Handy–Bessis bounds for a superconducting island with Josephson energy −25 cos φ − 0.6 sin 3φ

A superconducting island has H = 4n² + V in units of its charging energy e²/2C, with V = −25 cos φ − 0.6 sin 3φ. The phase φ has period 2π, and n = −i d/dφ counts Cooper pairs, with no cut-off. V has a local minimum of −25.1 at φ ≈ 0.0705; a local maximum of 25.1 at φ ≈ −3.07. Bound the lowest level, E₀.

Bounds, including derived ones, are rounded outwards (lower ones down, upper ones up). Widths come from the printed numbers.

The lowest state has no node, so cₜ = ∫ψ cos tφ dφ and sₜ = ∫ψ sin tφ dφ are the moments of a positive measure. For a test function h, (H − E)h = R with
  R = −4h″ + (−25 cos φ − 0.6 sin 3φ − E)h.
At E = E₀, ∫Rψ dφ = 0. Taking h = cos tφ and sin tφ gives
  −12.5cₜ₊₁ + [4t² − E]cₜ − 12.5cₜ₋₁ − 0.3sₜ₊₃ + 0.3sₜ₋₃ = 0
  0.3cₜ₊₃ − 0.3cₜ₋₃ − 12.5sₜ₊₁ + [4t² − E]sₜ − 12.5sₜ₋₁ = 0
With c₀ = 1, in terms of E, c₁, s₁, c₂, s₂ and c₃,
  s₃ = (−5E − 125c₁)/3
  c₄ = (−40s₁ + 10Es₁ + 3c₂ + 125s₂)/3
  s₄ = (−125 + 40c₁ − 10Ec₁ − 125c₂ − 3s₂)/3
  c₅ = (−625E − 15616c₁ + 375s₁ − 480s₂ + 30Es₂)/9
  s₅ = (−125c₁ − 3s₁ + 160c₂ − 10Ec₂ − 125c₃)/3

Their Toeplitz matrix must be positive. Where that fails, some h has R > 0, which the integral above forbids at E₀. At E = −18.8,
  h = 6.8 + 7.4 cos φ + 0.3 sin φ + 3 cos 2φ + cos 3φ + 0.4 sin 3φ
  h″ = −7.4 cos φ − 0.3 sin φ − 12 cos 2φ − 9 cos 3φ − 3.6 sin 3φ
  R = 35.22 − 38.78 cos φ + 5.94 sin φ − 0.69 cos 2φ − 10.97 sin 2φ + 17.3 cos 3φ + 17.84 sin 3φ − 12.41 cos 4φ − 7.22 sin 4φ − 0.9 sin 5φ + 0.12 cos 6φ − 0.3 sin 6φ
R is positive, with minimum 0.65 at φ ≈ 1.33. As h > 0 too, the local energy E + R/h exceeds E, and E₀ > −18.8 (Barta).
At E = −17.6,
  h = −3.2 − 8 cos φ − 0.3 sin φ − 2 cos 2φ − cos 3φ − 0.2 sin 3φ
  h″ = 8 cos φ + 0.3 sin φ + 8 cos 2φ + 9 cos 3φ + 1.8 sin 3φ
  R = 43.74 − 67.8 cos φ − 5.88 sin φ + 45.39 cos 2φ + 8.65 sin 2φ − 28.6 cos 3φ − 8.8 sin 3φ + 12.41 cos 4φ + 4.9 sin 4φ + 0.6 sin 5φ − 0.06 cos 6φ + 0.3 sin 6φ
R is positive, with minimum 0.68 at φ ≈ 0.691. Here h changes sign at φ ≈ −1.82 and 1.91. Kept only where h < 0, so that hR < 0, the test function is a trial state of energy below E, so E₀ < −17.6.
The table has the best bounds found as more moments are used, each with an exactly checked h. Diagonalization guides the search for E. The interval's width is relative to the first excitation energy, E₁ − E₀ ≈ 13.1.

moments up to | matrix size | E₀ | width | seconds
harmonic 4 | 5 | [−23.2, 0.1] | 1.8 | 0.03
harmonic 6 | 7 | [−18.65, −17.77] | 0.067 | 0.03
harmonic 8 | 9 | [−18.212, −18.181] | 0.0024 | 0.05
harmonic 10 | 11 | [−18.19649, −18.19592] | 4.4×10⁻⁵ | 0.07
harmonic 12 | 13 | [−18.1962107, −18.1962028] | 6.0×10⁻⁷ | 0.1
harmonic 14 | 15 | [−18.1962068, −18.1962067] | 7.6×10⁻⁹ | 0.1

Let E* be the lowest level for V = −25 cos φ − 0.3 sin 3φ. With test functions h,
  R = −4h″ + (−25 cos φ − 0.3 sin 3φ − E)h
  −12.5cₜ₊₁ + [4t² − E]cₜ − 12.5cₜ₋₁ − 0.15sₜ₊₃ + 0.15sₜ₋₃ = 0
  0.15cₜ₊₃ − 0.15cₜ₋₃ − 12.5sₜ₊₁ + [4t² − E]sₜ − 12.5sₜ₋₁ = 0
  s₃ = (−10E − 250c₁)/3
  c₄ = (−80s₁ + 20Es₁ + 3c₂ + 250s₂)/3
  s₄ = (−250 + 80c₁ − 20Ec₁ − 250c₂ − 3s₂)/3
At E = −18.8,
  h = 6.7 + 7 cos φ + 3 cos 2φ + cos 3φ
  h″ = −7 cos φ − 12 cos 2φ − 9 cos 3φ
  R = 38.46 − 45.4 cos φ − 0.45 sin φ + 4.4 cos 2φ − 1.05 sin 2φ + 17.3 cos 3φ − 2.01 sin 3φ − 12.5 cos 4φ − 1.05 sin 4φ − 0.45 sin 5φ − 0.15 sin 6φ
R is positive, with minimum 0.68 at φ ≈ 0.196. Also h > 0, so E* > −18.8.
At E = −17.7,
  h = −3.3 − 8 cos φ − 2 cos 2φ − cos 3φ − 0.1 sin 3φ
  h″ = 8 cos φ + 8 cos 2φ + 9 cos 3φ + 0.9 sin 3φ
  R = 41.605 − 66.1 cos φ + 0.3 sin φ + 45.1 cos 2φ + 2.45 sin 2φ − 28.7 cos 3φ − 4.38 sin 3φ + 12.5 cos 4φ + 2.45 sin 4φ + 0.3 sin 5φ − 0.015 cos 6φ + 0.15 sin 6φ
R is positive, with minimum 0.48 at φ ≈ −0.494. Here h changes sign at φ ≈ −1.91 and 1.87, so E* < −17.7.
Moments up to harmonic 14 put E* in [−18.1907653, −18.1907652], and E* − E₀ in [0.0054414, 0.0054416].